# Completing a square for each off-diagonal term: one Be–O σ bond and one unpaired electron of BeO⁺ at 1.70 Å

BeO⁺, with its nuclei 1.70 Å apart along z. We keep 3 electrons in 3 localized ROHF/cc-pVDZ orbitals of the doublet, and freeze the other 8. Filled in the mean field: 1 = σ(Be–O). Half filled: 2 = p(O). Empty: 3 = σ*(Be–O). Only the repulsion integrals that round to at least 30 millihartree in size are kept, and the mean field of the others is included in h.

H = Σ h_pq E_pq + ½ Σ (pq|rs) (E_pq E_rs − δ_qr E_ps), where E_pq = a†_p↑ a_q↑ + a†_p↓ a_q↓. It is defined by these rounded integrals, in units of 5 millihartree, with h_pq = h_qp and (pq|rs) = (qp|rs) = (rs|pq). Any others are zero.
h11 = −490, h22 = −412, h33 = −272, h13 = 66
(11|11) = 152, (11|22) = 129, (11|33) = 106, (22|22) = 155, (22|33) = 93, (33|33) = 85
(12|12) = 14, (13|13) = 26
(11|13) = −31, (22|13) = −34, (33|13) = −13

Proved bounds are rounded outwards, the gaps between them come from the printed numbers, and a number after “at most” is rounded up. Means, estimates and other approximate numbers below are rounded one at a time, so a list of them can miss its exact total in the last digit, and one that shows as zero may just be small. The bounds and gains that are used to compare choices come from unrounded coefficients, so a proof with rounded ones can differ from them. Choices that are combined are tuned again together, so their gains do not simply add.

The aim is to bound the lowest energy E with two up and one down electron from below, by using the Cauchy–Schwarz inequality to trade every term that moves electrons for terms that only count them.

## A trial state

H is small enough to diagonalize numerically, so we use the ground state and its energy to choose a short trial state, allowing up to nine configurations and 30 determinants in all. For an upper bound, mix these configurations, where |2↑0⟩ means a†_1↑ a†_1↓ a†_2↑ acting on the vacuum, and so on:
φ1 = |2↑0⟩
φ2 = |0↑2⟩
The determinant |2↑0⟩ has the energy −2·490 − 412 + 152 + 2·129 − 14 = −996. By the Slater–Condon rules, the lower triangle of ⟨φi|H + 996|φj⟩ is
φ1: 0
φ2: 26, 311
Take ψ = 50 φ1 − 4 φ2. Then ⟨ψ|H + 996|ψ⟩ = −5424 and ⟨ψ|ψ⟩ = 2516, so E ≤ −996 − 5424/2516 ≤ −998.15.

## The terms to pay for

Write a1 = a_1↑ and b1 = a_1↓, x1 = a1†a1 and y1 = b1†b1 for their occupations, x1′ = 1 − x1, and so on. Let D be the part of H that is diagonal in these occupations. Measured from −996, D has the values
|2↑0⟩ 0, |↑20⟩ 81, |20↑⟩ 82, |↑↓↑⟩ 124, |↑↑↓⟩ 136, |↓↑↑⟩ 150, |↑02⟩ 233, |02↑⟩ 241, |0↑2⟩ 311

The amplitude of a single hop can depend on the other occupations. Wherever the hop can act, we can rewrite it by using x + x′ = 1 and the fixed numbers of electrons: the x′ add up to 1 and the y add up to 1. We choose the form whose pieces will be cheapest, which usually means factors that are rarely 1 in ψ:
a3†a1: 66 − 31 y1 − 34 x2 − 34 y2 − 13 y3 becomes y1 − 2 y2 + 19 y3
b3†b1: 66 − 31 x1 − 34 x2 − 34 y2 − 13 x3 becomes 19 x1′ + 22 x2′ + x3′

The rest of H is then Σ t (X + X†), with these terms.

| term | X | t | 2t ⟨X⟩ in ψ |
| --- | --- | --- | --- |
| 1 | a1†b2†b1a2 | 14 | 0.00 |
| 2 | a1†b3†b1a3 | 26 | 0.00 |
| 3 | a2†b2†b1a1 | 14 | 0.00 |
| 4 | a3†b3†b1a1 | 26 | −4.13 |
| 5 | y1a3†a1 | 1 | 0.00 |
| 6 | y2a3†a1 | −2 | 0.00 |
| 7 | y3a3†a1 | 19 | 0.00 |
| 8 | x1′b3†b1 | 19 | 0.00 |
| 9 | x2′b3†b1 | 22 | 0.00 |
| 10 | x3′b3†b1 | 1 | 0.00 |

## Choosing how to factor each term

If X = ±A†B, and α and β are positive with αβ ≥ t², then
α A†A + β B†B + t (X + X†) = (αA ± tB)†(αA ± tB)/α + (β − t²/α) B†B ≥ 0.
So the term can be traded for −α A†A − β B†B, which is diagonal. In a state where these two have the means p and q, the best ratio is α/β = q/p, and the trade costs 2|t| √(pq). We want the factoring with the smallest pq, among those with at most two fermion operators in each factor. To estimate p and q, use ψ, adding 0.001 to the probability of every determinant, without normalizing again, so that none is free.

Term 2, a1†b3†b1a3:
(b3a1)†(b1a3): ⟨x1y3⟩ ≈ 0.002 and ⟨x3y1⟩ ≈ 0.002, which costs about 0.10
−(b1†a1)†(b3†a3): ⟨x1y1′⟩ ≈ 0.004 and ⟨x3y3′⟩ ≈ 0.004, which costs about 0.21
(a3†a1)†(b3†b1): ⟨x1x3′⟩ ≈ 0.99664 and ⟨y1y3′⟩ ≈ 0.99664, which costs about 51.83
(b1†b3)†(a1†a3): ⟨y1′y3⟩ ≈ 0.0094 and ⟨x1′x3⟩ ≈ 0.0094, which costs about 0.49
−(a3†b3)†(a1†b1): ⟨x3′y3⟩ ≈ 0.001 and ⟨x1′y1⟩ ≈ 0.001, which costs about 0.05
(a3†b1†)†(a1†b3†): ⟨x3′y1′⟩ ≈ 0.002 and ⟨x1′y3′⟩ ≈ 0.002, which costs about 0.10
Take −(a3†b3)†(a1†b1).

Term 4, a3†b3†b1a1:
(b3a3)†(b1a1): ⟨x3y3⟩ ≈ 0.00836 and ⟨x1y1⟩ ≈ 0.99564, which costs about 4.74
−(b1†a3)†(b3†a1): ⟨x3y1′⟩ ≈ 0.01036 and ⟨x1y3′⟩ ≈ 0.99764, which costs about 5.29
(a1†a3)†(b3†b1): ⟨x1′x3⟩ ≈ 0.00936 and ⟨y1y3′⟩ ≈ 0.99664, which costs about 5.02
(b1†b3)†(a3†a1): ⟨y1′y3⟩ ≈ 0.00936 and ⟨x1x3′⟩ ≈ 0.99664, which costs about 5.02
−(a1†b3)†(a3†b1): ⟨x1′y3⟩ ≈ 0.00736 and ⟨x3′y1⟩ ≈ 0.99464, which costs about 4.45
(a1†b1†)†(a3†b3†): ⟨x1′y1′⟩ ≈ 0.00836 and ⟨x3′y3′⟩ ≈ 0.99564, which costs about 4.74
Take −(a1†b3)†(a3†b1).

Term 7, y3a3†a1:
(b3a3)†(b3a1): ⟨x3y3⟩ ≈ 0.0084 and ⟨x1y3⟩ ≈ 0.0020, which costs about 0.16
−(a1†b3)†(a3†b3): ⟨x1′y3⟩ ≈ 0.007 and ⟨x3′y3⟩ ≈ 0.001, which costs about 0.10
(y3)†(a3†a1): ⟨y3⟩ ≈ 0.00936 and ⟨x1x3′⟩ ≈ 0.99664, which costs about 3.67
(a1†a3)†(y3): ⟨x1′x3⟩ ≈ 0.0094 and ⟨y3⟩ ≈ 0.0094, which costs about 0.36
Take −(a1†b3)†(a3†b3).

Term 9, x2′b3†b1:
(a2†b3)†(a2†b1): ⟨x2′y3⟩ ≈ 0.001 and ⟨x2′y1⟩ ≈ 0.001, which costs about 0.04
−(a2†b1†)†(a2†b3†): ⟨x2′y1′⟩ ≈ 0.002 and ⟨x2′y3′⟩ ≈ 0.002, which costs about 0.09
(x2′)†(b3†b1): ⟨x2′⟩ ≈ 0.003 and ⟨y1y3′⟩ ≈ 0.997, which costs about 2.41
(b1†b3)†(x2′): ⟨y1′y3⟩ ≈ 0.009 and ⟨x2′⟩ ≈ 0.003, which costs about 0.23
Take (a2†b3)†(a2†b1).

## Balancing the squares

Factor the other terms by the same rule. The bound will be the lowest value of what is left of D, so no determinant may be lowered too far. Each proof is tuned with a small margin for rounding and a slight preference for small α and β, which can lower its bound a little. With the ratios that suit ψ, |0↑2⟩ would be left at about −5.3. Shifting the ratios numerically, to make the lowest value as high as possible, gives these.

| term | t | X | α A†A | β B†B | slack in ψ |
| --- | --- | --- | --- | --- | --- |
| 1 | 14 | −(a2†b2)†(a1†b1) | 31 x2′y2 | 6.33 x1′y1 | 0.00 |
| 2 | 26 | −(a3†b3)†(a1†b1) | 24.86 x3′y3 | 27.2 x1′y1 | 0.00 |
| 3 | 14 | −(a1†b2)†(a2†b1) | 14 x1′y2 | 14 x2′y1 | 0.00 |
| 4 | 26 | −(a1†b3)†(a3†b1) | 302 x1′y3 | 2.24 x3′y1 | 0.01 |
| 5 | 1 | −(a1†b1)†(a3†b1) | 44 x1′y1 | 0.03 x3′y1 | 0.03 |
| 6 | −2 | −(a1†b2)†(a3†b2) | 2 x1′y2 | 2 x3′y2 | 0.00 |
| 7 | 19 | −(a1†b3)†(a3†b3) | 5.15 x1′y3 | 70.1 x3′y3 | 0.03 |
| 8 | 19 | (a1†b3)†(a1†b1) | 4.93 x1′y3 | 73.3 x1′y1 | 0.03 |
| 9 | 22 | (a2†b3)†(a2†b1) | 22 x2′y3 | 22 x2′y1 | 0.00 |
| 10 | 1 | (a3†b3)†(a3†b1) | 42 x3′y3 | 0.03 x3′y1 | 0.03 |

What is left of D is
|2↑0⟩ −2.3, |↑20⟩ 79, |20↑⟩ 46, |↑↓↑⟩ 93, |↑↑↓⟩ −0.96, |↓↑↑⟩ −0.83, |↑02⟩ 211, |02↑⟩ 225, |0↑2⟩ −1.08
Its lowest value gives E ≥ −996 − 2.3 = −998.3. That is at most 0.15 below the upper bound. The slacks in the table account for 0.13, and determinants that are left above the lowest for 0.01. Rounding accounts for the remaining 0.01.

## Looking for better squares

No ratios can do much better with these squares, because they can't rule out a mixture of determinants with about these probabilities, in which the terms lower the energy by as much as the squares allow:
|2↑0⟩ 0.992, |↑↓↑⟩ 0.0000056, |↑↑↓⟩ 0.00053, |↓↑↑⟩ 0.00045, |0↑2⟩ 0.0073
These are rounded, and any under 0.000001 are left out, so they may not add up to exactly 1.

A new square can help only if it rules that mixture out.
- Another factoring can help only if its pq is smaller for the mixture.
- Putting 1 = a†a + aa† between A† and B, for any spin orbital, gives factors with one more fermion operator, which lower fewer determinants.
- A square of two products lets its term lower the energy, whatever its sign in ψ. If the term doesn't really lower the energy, add a third product that cancels the other two on ψ. Its cross terms change other terms' coefficients.

For each term, we scan all the other factorings, and all the ways to insert 1 just once in its present factoring, to find which cost least for the mixture. We also scan the terms' factors for a third product that cancels well. The candidates are the most promising few of each kind, judged by their costs and by the terms' signs in ψ.

With the best unrounded ratios, the squares so far give about −998.27. Here are the candidates that the scan picks, with costs from the unrounded probabilities, and each with the rise from that when all the ratios are balanced again (computed, not proved).
1. Factor some of term 2 as (b3a1)†(b1a3). Its cost for the mixture goes from 0.03 to 0.03. Rise: 0.00.
2. Factor some of term 3 as (b2a2)†(b1a1). Its cost for the mixture goes from 0.00 to 0.00. Rise: 0.00.
3. Square a1†b3 − a3†b3 − 0.08 a3†b1 for term 7. That term's full cost for the mixture is 0.07, and it contributes 0.00 in ψ. Rise: 0.06.
4. Square a1†b3 + a1†b1 − 0.08 a3†b1 for term 8. That term's full cost for the mixture is 0.07, and it contributes 0.00 in ψ. Rise: 0.05.
We add them in turn, largest rise first, and keep up to four that each gain more than 0.03 plus 6% of the gap to the upper bound, both alone and on top of those already kept. If together they close less than 15% of that gap, we keep none.
Take candidates 3 and 4, for a bound of about −998.16.

We scan again, and try two candidates, but none raises the bound by as much as 0.01 (computed, not proved).

## The improved proof

With |A|² = A†A, subtract
19|a1†b3 − a3†b3 − 0.08 a3†b1|², which takes 19 x1′y3 + 19 x3′y3 + 0.1216 x3′y1 from D
19|a1†b3 + a1†b1 − 0.08 a3†b1|², which takes 19 x1′y3 + 19 x1′y1 + 0.1216 x3′y1 from D
That leaves t = 22.96 for term 4, t = −0.52 for term 5, t = 0 for term 7, t = 0 for term 8 and t = −0.52 for term 10.

| term | t | X | α A†A | β B†B | slack in ψ |
| --- | --- | --- | --- | --- | --- |
| 1 | 14 | −(a2†b2)†(a1†b1) | 14 x2′y2 | 14 x1′y1 | 0.00 |
| 2 | 26 | −(a3†b3)†(a1†b1) | 26 x3′y3 | 26 x1′y1 | 0.00 |
| 3 | 14 | −(a1†b2)†(a2†b1) | 14 x1′y2 | 14 x2′y1 | 0.00 |
| 4 | 22.96 | −(a1†b3)†(a3†b1) | 274 x1′y3 | 1.93 x3′y1 | 0.01 |
| 5 | −0.52 | −(a1†b1)†(a3†b1) | 51 x1′y1 | 0.01 x3′y1 | 0.01 |
| 6 | −2 | −(a1†b2)†(a3†b2) | 2 x1′y2 | 2 x3′y2 | 0.00 |
| 9 | 22 | (a2†b3)†(a2†b1) | 22 x2′y3 | 22 x2′y1 | 0.00 |
| 10 | −0.52 | (a3†b3)†(a3†b1) | 51 x3′y3 | 0.01 x3′y1 | 0.01 |

What is left of D is
|2↑0⟩ −2.1932, |↑20⟩ 79, |20↑⟩ 46, |↑↓↑⟩ 110, |↑↑↓⟩ 40, |↓↑↑⟩ 40, |↑02⟩ 211, |02↑⟩ 225, |0↑2⟩ −1
Its lowest value gives E ≥ −996 − 2.1932 = −998.1932. That is at most 0.05 below the upper bound. The slacks in the table account for 0.03, the squares of three products for 0.00, and determinants that are left above the lowest for 0.01. Rounding accounts for the remaining 0.01.

## Result

So, rounding outwards, −998.20 ≤ E ≤ −998.15 is proved for this Hamiltonian. The window is 0.05 wide (about 0.25 millihartree), against the 2.15 by which the upper bound lies below the lowest determinant. Diagonalizing in floating point gives E ≈ −998.16, which isn't part of the proof.

# The same method for the π electrons of the anion [CH2-][SiH]=O

The anion CH₃OSi⁻ (SMILES [CH2-][SiH]=O). Bond lengths in Å: C–Si 1.77. We keep 4 electrons in 3 localized RHF/6-31G* orbitals, and freeze the other 28. Filled in the mean field: 1 = p(O), 2 = π(C–Si). Empty: 3 = π*(C–Si). Only the repulsion integrals that round to at least 20 millihartree in size are kept, and the mean field of the others is included in h.

H = Σ h_pq E_pq + ½ Σ (pq|rs) (E_pq E_rs − δ_qr E_ps), where E_pq = a†_p↑ a_q↑ + a†_p↓ a_q↓. It is defined by these rounded integrals, in units of 10 millihartree, with h_pq = h_qp and (pq|rs) = (qp|rs) = (rs|pq). Any others are zero.
h11 = −126, h22 = −91, h33 = −74, h12 = −4, h13 = −8, h23 = 1
(11|11) = 64, (11|22) = 20, (11|33) = 32, (22|22) = 42, (22|33) = 32, (33|33) = 35
(13|13) = 6, (23|23) = 8
(11|13) = 13, (11|23) = −4, (22|13) = −3, (22|23) = 8
(12|23) = −2

The aim is to bound the lowest energy E with two up and two down electrons from below, by using the Cauchy–Schwarz inequality to trade every term that moves electrons for terms that only count them.

## A trial state

H is small enough to diagonalize numerically, so we use the ground state and its energy to choose a short trial state, allowing up to nine configurations and 30 determinants in all. For an upper bound, mix these configurations, where |2↑↓⟩ means a†_1↑ a†_1↓ a†_2↑ a†_3↓ acting on the vacuum, and so on:
φ1 = |220⟩
φ2 = |202⟩
φ3 = |022⟩
φ4 = |2↑↓⟩ − |2↓↑⟩
φ5 = |↑2↓⟩ − |↓2↑⟩
φ6 = |↑↓2⟩ − |↓↑2⟩
The determinant |220⟩ has the energy −2·126 − 2·91 + 64 + 42 + 4·20 = −248. By the Slater–Condon rules, the lower triangle of ⟨φi|H + 248|φj⟩ is
φ1: 0
φ2: 8, 63
φ3: 6, 0, 107
φ4: 2, −14, 0, 66
φ5: 2, 4, −24, 8, 84
φ6: 0, −8, −8, −12, −10, 104
Take ψ = 100 φ1 − 14 φ2 − 6 φ3 − 6 φ4 − 3 φ5 − 2 φ6. Then ⟨ψ|H + 248|ψ⟩ = −17092 and ⟨ψ|ψ⟩ = 10330, so E ≤ −248 − 17092/10330 ≤ −249.65.

## The terms to pay for

The ground state can be taken even or odd under reversing all spins. Then a term and its mirror image have the same mean, so we add their coefficients, and we average over each determinant and its mirror image. Measured from −248, D has the values
|220⟩ 0, |2↑↓⟩ 25, |↑2↓⟩ 36, |↑↓2⟩ 52, |202⟩ 63, |022⟩ 107

The amplitude of a single hop can depend on the other occupations. Wherever the hop can act, we can rewrite it by using x + x′ = 1 and the fixed numbers of electrons: the x′ add up to 1 and the y′ add up to 1. We choose the form whose pieces will be cheapest, which usually means factors that are rarely 1 in ψ:
a2†a1: −8 becomes −8 y1′ − 8 y2′ − 8 y3′
a3†a1: −16 + 26 y1 − 2 x2 − 6 y2 becomes −24 y1′ + 8 y2′ + 2 y3′
a3†a2: 2 − 8 x1 − 8 y1 + 16 y2 becomes 10 y1′ − 14 y2′ + 2 y3′

The rest of H is then Σ t (X + X†), with these terms.

| term | X | t | 2t ⟨X⟩ in ψ |
| --- | --- | --- | --- |
| 1 | a1†b3†b2a2 | −4 | 0.03 |
| 2 | a1†b3†b1a3 | 6 | 0.01 |
| 3 | a2†b3†b2a1 | −4 | −0.01 |
| 4 | a2†b3†b2a3 | 8 | 0.06 |
| 5 | a3†b3†b1a1 | 6 | −0.70 |
| 6 | a3†b3†b2a2 | 8 | −2.17 |
| 7 | y1′a2†a1 | −8 | −0.02 |
| 8 | y2′a2†a1 | −8 | −0.04 |
| 9 | y3′a2†a1 | −8 | 0.03 |
| 10 | y1′a3†a1 | −24 | −0.08 |
| 11 | y2′a3†a1 | 8 | −0.02 |
| 12 | y3′a3†a1 | 2 | −0.12 |
| 13 | y1′a3†a2 | 10 | −0.01 |
| 14 | y2′a3†a2 | −14 | −0.23 |
| 15 | y3′a3†a2 | 2 | −0.23 |

## Choosing how to factor each term

Term 4, a2†b3†b2a3:
(b3a2)†(b2a3): ⟨x2y3⟩ ≈ 0.0122 and ⟨x3y2⟩ ≈ 0.0122, which costs about 0.20
−(b2†a2)†(b3†a3): ⟨x2y2′⟩ ≈ 0.006 and ⟨x3y3′⟩ ≈ 0.006, which costs about 0.10
(a3†a2)†(b3†b2): ⟨x2x3′⟩ ≈ 0.9754 and ⟨y2y3′⟩ ≈ 0.9754, which costs about 15.61
(b2†b3)†(a2†a3): ⟨y2′y3⟩ ≈ 0.0258 and ⟨x2′x3⟩ ≈ 0.0258, which costs about 0.41
−(a3†b3)†(a2†b2): ⟨x3′y3⟩ ≈ 0.006 and ⟨x2′y2⟩ ≈ 0.006, which costs about 0.10
(a3†b2†)†(a2†b3†): ⟨x3′y2′⟩ ≈ 0.0045 and ⟨x2′y3′⟩ ≈ 0.0045, which costs about 0.07
Take (a3†b2†)†(a2†b3†).

Term 5, a3†b3†b1a1:
(b3a3)†(b1a1): ⟨x3y3⟩ ≈ 0.0272 and ⟨x1y1⟩ ≈ 0.9980, which costs about 1.98
−(b1†a3)†(b3†a1): ⟨x3y1′⟩ ≈ 0.0059 and ⟨x1y3′⟩ ≈ 0.9735, which costs about 0.91
(a1†a3)†(b3†b1): ⟨x1′x3⟩ ≈ 0.0077 and ⟨y1y3′⟩ ≈ 0.9754, which costs about 1.04
(b1†b3)†(a3†a1): ⟨y1′y3⟩ ≈ 0.0077 and ⟨x1x3′⟩ ≈ 0.9754, which costs about 1.04
−(a1†b3)†(a3†b1): ⟨x1′y3⟩ ≈ 0.0059 and ⟨x3′y1⟩ ≈ 0.9735, which costs about 0.91
(a1†b1†)†(a3†b3†): ⟨x1′y1′⟩ ≈ 0.0045 and ⟨x3′y3′⟩ ≈ 0.9691, which costs about 0.79
Take (a1†b1†)†(a3†b3†).

Term 6, a3†b3†b2a2:
(b3a3)†(b2a2): ⟨x3y3⟩ ≈ 0.0272 and ⟨x2y2⟩ ≈ 0.9773, which costs about 2.61
−(b2†a3)†(b3†a2): ⟨x3y2′⟩ ≈ 0.02136 and ⟨x2y3′⟩ ≈ 0.97093, which costs about 2.30
(a2†a3)†(b3†b2): ⟨x2′x3⟩ ≈ 0.0258 and ⟨y2y3′⟩ ≈ 0.9754, which costs about 2.54
(b2†b3)†(a3†a2): ⟨y2′y3⟩ ≈ 0.0258 and ⟨x2x3′⟩ ≈ 0.9754, which costs about 2.54
−(a2†b3)†(a3†b2): ⟨x2′y3⟩ ≈ 0.02136 and ⟨x3′y2⟩ ≈ 0.97093, which costs about 2.30
(a2†b2†)†(a3†b3†): ⟨x2′y2′⟩ ≈ 0.020 and ⟨x3′y3′⟩ ≈ 0.969, which costs about 2.23
Take (a2†b2†)†(a3†b3†).

Term 14, y2′a3†a2:
(b2†a3)†(b2†a2): ⟨x3y2′⟩ ≈ 0.021 and ⟨x2y2′⟩ ≈ 0.006, which costs about 0.31
−(a2†b2†)†(a3†b2†): ⟨x2′y2′⟩ ≈ 0.0200 and ⟨x3′y2′⟩ ≈ 0.0045, which costs about 0.27
(y2′)†(a3†a2): ⟨y2′⟩ ≈ 0.02585 and ⟨x2x3′⟩ ≈ 0.97541, which costs about 4.45
(a2†a3)†(y2′): ⟨x2′x3⟩ ≈ 0.0258 and ⟨y2′⟩ ≈ 0.0258, which costs about 0.72
Take −(a2†b2†)†(a3†b2†).

Term 15, y3′a3†a2:
(b3†a3)†(b3†a2): ⟨x3y3′⟩ ≈ 0.006 and ⟨x2y3′⟩ ≈ 0.971, which costs about 0.31
−(a2†b3†)†(a3†b3†): ⟨x2′y3′⟩ ≈ 0.0045 and ⟨x3′y3′⟩ ≈ 0.9691, which costs about 0.26
(y3′)†(a3†a2): ⟨y3′⟩ ≈ 0.975 and ⟨x2x3′⟩ ≈ 0.975, which costs about 3.90
(a2†a3)†(y3′): ⟨x2′x3⟩ ≈ 0.026 and ⟨y3′⟩ ≈ 0.975, which costs about 0.64
Take −(a2†b3†)†(a3†b3†).

## Balancing the squares

Factor the other terms by the same rule. With the ratios that suit ψ, |↑2↓⟩ would be left at about −28.4. Shifting the ratios numerically, to make the lowest value as high as possible, gives these.

| term | t | X | α A†A | β B†B | slack in ψ |
| --- | --- | --- | --- | --- | --- |
| 1 | −4 | (a2†b2†)†(a1†b3†) | 2.32 x2′y2′ | 6.9 x1′y3′ | 0.08 |
| 2 | 6 | (a3†b1†)†(a1†b3†) | 6 x3′y1′ | 6 x1′y3′ | 0.02 |
| 3 | −4 | (a1†b2†)†(a2†b3†) | 13.5 x1′y2′ | 1.19 x2′y3′ | 0.00 |
| 4 | 8 | (a3†b2†)†(a2†b3†) | 8 x3′y2′ | 8 x2′y3′ | 0.11 |
| 5 | 6 | (a1†b1†)†(a3†b3†) | 75 x1′y1′ | 0.48 x3′y3′ | 0.03 |
| 6 | 8 | (a2†b2†)†(a3†b3†) | 48.3 x2′y2′ | 1.33 x3′y3′ | 0.04 |
| 7 | −8 | −(a1†b1†)†(a2†b1†) | 4.36 x1′y1′ | 14.7 x2′y1′ | 0.00 |
| 8 | −8 | −(a1†b2†)†(a2†b2†) | 30.7 x1′y2′ | 2.09 x2′y2′ | 0.01 |
| 9 | −8 | −(a1†b3†)†(a2†b3†) | 12.1 x1′y3′ | 5.29 x2′y3′ | 0.06 |
| 10 | −24 | −(a1†b1†)†(a3†b1†) | 28.9 x1′y1′ | 19.94 x3′y1′ | 0.03 |
| 11 | 8 | −(a1†b2†)†(a3†b2†) | 27 x1′y2′ | 2.38 x3′y2′ | 0.00 |
| 12 | 2 | −(a1†b3†)†(a3†b3†) | 20 x1′y3′ | 0.2 x3′y3′ | 0.09 |
| 13 | 10 | −(a2†b1†)†(a3†b1†) | 22.2 x2′y1′ | 4.51 x3′y1′ | 0.00 |
| 14 | −14 | −(a2†b2†)†(a3†b2†) | 12.41 x2′y2′ | 15.8 x3′y2′ | 0.06 |
| 15 | 2 | −(a2†b3†)†(a3†b3†) | 13 x2′y3′ | 0.31 x3′y3′ | 0.11 |

What is left of D is
|220⟩ −2.32, |2↑↓⟩ −1.83, |↑2↓⟩ −1.725, |↑↓2⟩ −2.05, |202⟩ −2.12, |022⟩ −1.26
Its lowest value gives E ≥ −248 − 2.32 = −250.32. That is at most 0.67 below the upper bound. The slacks in the table account for 0.64, and determinants that are left above the lowest for 0.01. Rounding accounts for the remaining 0.02.

## Looking for better squares

No ratios can do much better with these squares, because they can't rule out a mixture of determinants with about these probabilities, each including its mirror image, in which the terms lower the energy by as much as the squares allow:
|220⟩ 0.912, |2↑↓⟩ 0.038, |↑2↓⟩ 0.016, |↑↓2⟩ 0.0033, |202⟩ 0.025, |022⟩ 0.0057
These are rounded, and any under 0.000001 are left out, so they may not add up to exactly 1.

With the best unrounded ratios, the squares so far give about −250.27. Here are the candidates that the scan picks, with costs from the unrounded probabilities, and each with the rise from that when all the ratios are balanced again (computed, not proved).
1. Factor some of term 1 as −(a2†b3)†(a1†b2). Its cost for the mixture goes from 0.11 to 0.15. Rise: 0.00.
2. Square a3†b2† + a2†b3† + 0.86 a2†b2† for term 4. That term's full cost for the mixture is 0.31, and it contributes 0.06 in ψ. Rise: 0.31.
3. Square a1†b3† + a2†b3† + 0.64 a2†b2† for term 9. That term's full cost for the mixture is 0.20, and it contributes 0.03 in ψ. Rise: 0.00.
4. Factor some of term 14 as (b2†a3)†(b2†a2). Its cost for the mixture goes from 0.61 to 0.66. Rise: 0.00.
5. Square a2†b2† + a3†b2† + 1.3 a2†b3† for term 14. That term's full cost for the mixture is 0.61, and it contributes −0.23 in ψ. Rise: 0.31.
Take candidate 2, for a bound of about −249.96.

What can't be ruled out now is a mixture of determinants with about these probabilities, each including its mirror image, in which the terms lower the energy by as much as the squares allow:
|220⟩ 0.946, |2↑↓⟩ 0.013, |↑2↓⟩ 0.014, |↑↓2⟩ 0.0021, |202⟩ 0.020, |022⟩ 0.0055
These are rounded, and any under 0.000001 are left out, so they may not add up to exactly 1.

With the best unrounded ratios, the squares so far give about −249.96. Here are the candidates that the scan picks, with costs from the unrounded probabilities, and each with the rise from that when all the ratios are balanced again (computed, not proved).
1. Factor some of term 3 as −(a1†b3)†(a2†b2). Its cost for the mixture goes from 0.02 to 0.06. Rise: 0.00.
2. Square a1†b3† + a2†b3† + 0.64 a2†b2† for term 9. That term's full cost for the mixture is 0.11, and it contributes 0.03 in ψ. Rise: 0.00.
3. Square a1†b1† + a3†b1† + a1†b3† for term 10. That term's full cost for the mixture is 0.29, and it contributes −0.08 in ψ. Rise: 0.10.
4. Factor some of term 14 as (b2†a3)†(b2†a2). Its cost for the mixture goes from 0.32 to 0.35. Rise: 0.00.
5. Square a2†b2† + a3†b2† + 1.3 a2†b3† for term 14. That term's full cost for the mixture is 0.32, and it contributes −0.23 in ψ. Rise: 0.00.
Take candidate 3, for a bound of about −249.86.

We allow only two rounds, so we stop here.

## The improved proof

With |A|² = A†A, subtract
8|a3†b2† + a2†b3† + 0.86 a2†b2†|², which takes 8 x3′y2′ + 8 x2′y3′ + 5.9168 x2′y2′ from D
6|a1†b1† + a3†b1† + a1†b3†|², which takes 6 x1′y1′ + 6 x3′y1′ + 6 x1′y3′ from D
That leaves t = 0 for term 2, t = 0 for term 4, t = −12 for term 10 and t = −0.24 for term 14.

| term | t | X | α A†A | β B†B | slack in ψ |
| --- | --- | --- | --- | --- | --- |
| 1 | −4 | (a2†b2†)†(a1†b3†) | 1.89 x2′y2′ | 8.49 x1′y3′ | 0.08 |
| 3 | −4 | (a1†b2†)†(a2†b3†) | 10.1 x1′y2′ | 1.59 x2′y3′ | 0.00 |
| 5 | 6 | (a1†b1†)†(a3†b3†) | 87 x1′y1′ | 0.42 x3′y3′ | 0.01 |
| 6 | 8 | (a2†b2†)†(a3†b3†) | 55 x2′y2′ | 1.17 x3′y3′ | 0.01 |
| 7 | −8 | −(a1†b1†)†(a2†b1†) | 3.62 x1′y1′ | 17.7 x2′y1′ | 0.00 |
| 8 | −8 | −(a1†b2†)†(a2†b2†) | 37.3 x1′y2′ | 1.72 x2′y2′ | 0.00 |
| 9 | −8 | −(a1†b3†)†(a2†b3†) | 9.18 x1′y3′ | 6.98 x2′y3′ | 0.06 |
| 10 | −12 | −(a1†b1†)†(a3†b1†) | 12 x1′y1′ | 12 x3′y1′ | 0.01 |
| 11 | 8 | −(a1†b2†)†(a3†b2†) | 20.2 x1′y2′ | 3.17 x3′y2′ | 0.00 |
| 12 | 2 | −(a1†b3†)†(a3†b3†) | 29 x1′y3′ | 0.14 x3′y3′ | 0.04 |
| 13 | 10 | −(a2†b1†)†(a3†b1†) | 22 x2′y1′ | 4.55 x3′y1′ | 0.00 |
| 14 | −0.24 | −(a2†b2†)†(a3†b2†) | 0.14 x2′y2′ | 0.44 x3′y2′ | 0.00 |
| 15 | 2 | −(a2†b3†)†(a3†b3†) | 25 x2′y3′ | 0.16 x3′y3′ | 0.01 |

What is left of D is
|220⟩ −1.89, |2↑↓⟩ −1.59, |↑2↓⟩ −1.61, |↑↓2⟩ −1.65, |202⟩ −1.6668, |022⟩ −1.62
Its lowest value gives E ≥ −248 − 1.89 = −249.89. That is at most 0.24 below the upper bound. The slacks in the table account for 0.22, the squares of three products for 0.00, and determinants that are left above the lowest for 0.01. Rounding accounts for the remaining 0.01.

## Result

So −249.89 ≤ E ≤ −249.65 is proved for this Hamiltonian. The window is 0.24 wide (about 2.4 millihartree), against the 1.65 by which the upper bound lies below the lowest determinant. Diagonalizing in floating point gives E ≈ −249.66, which isn't part of the proof.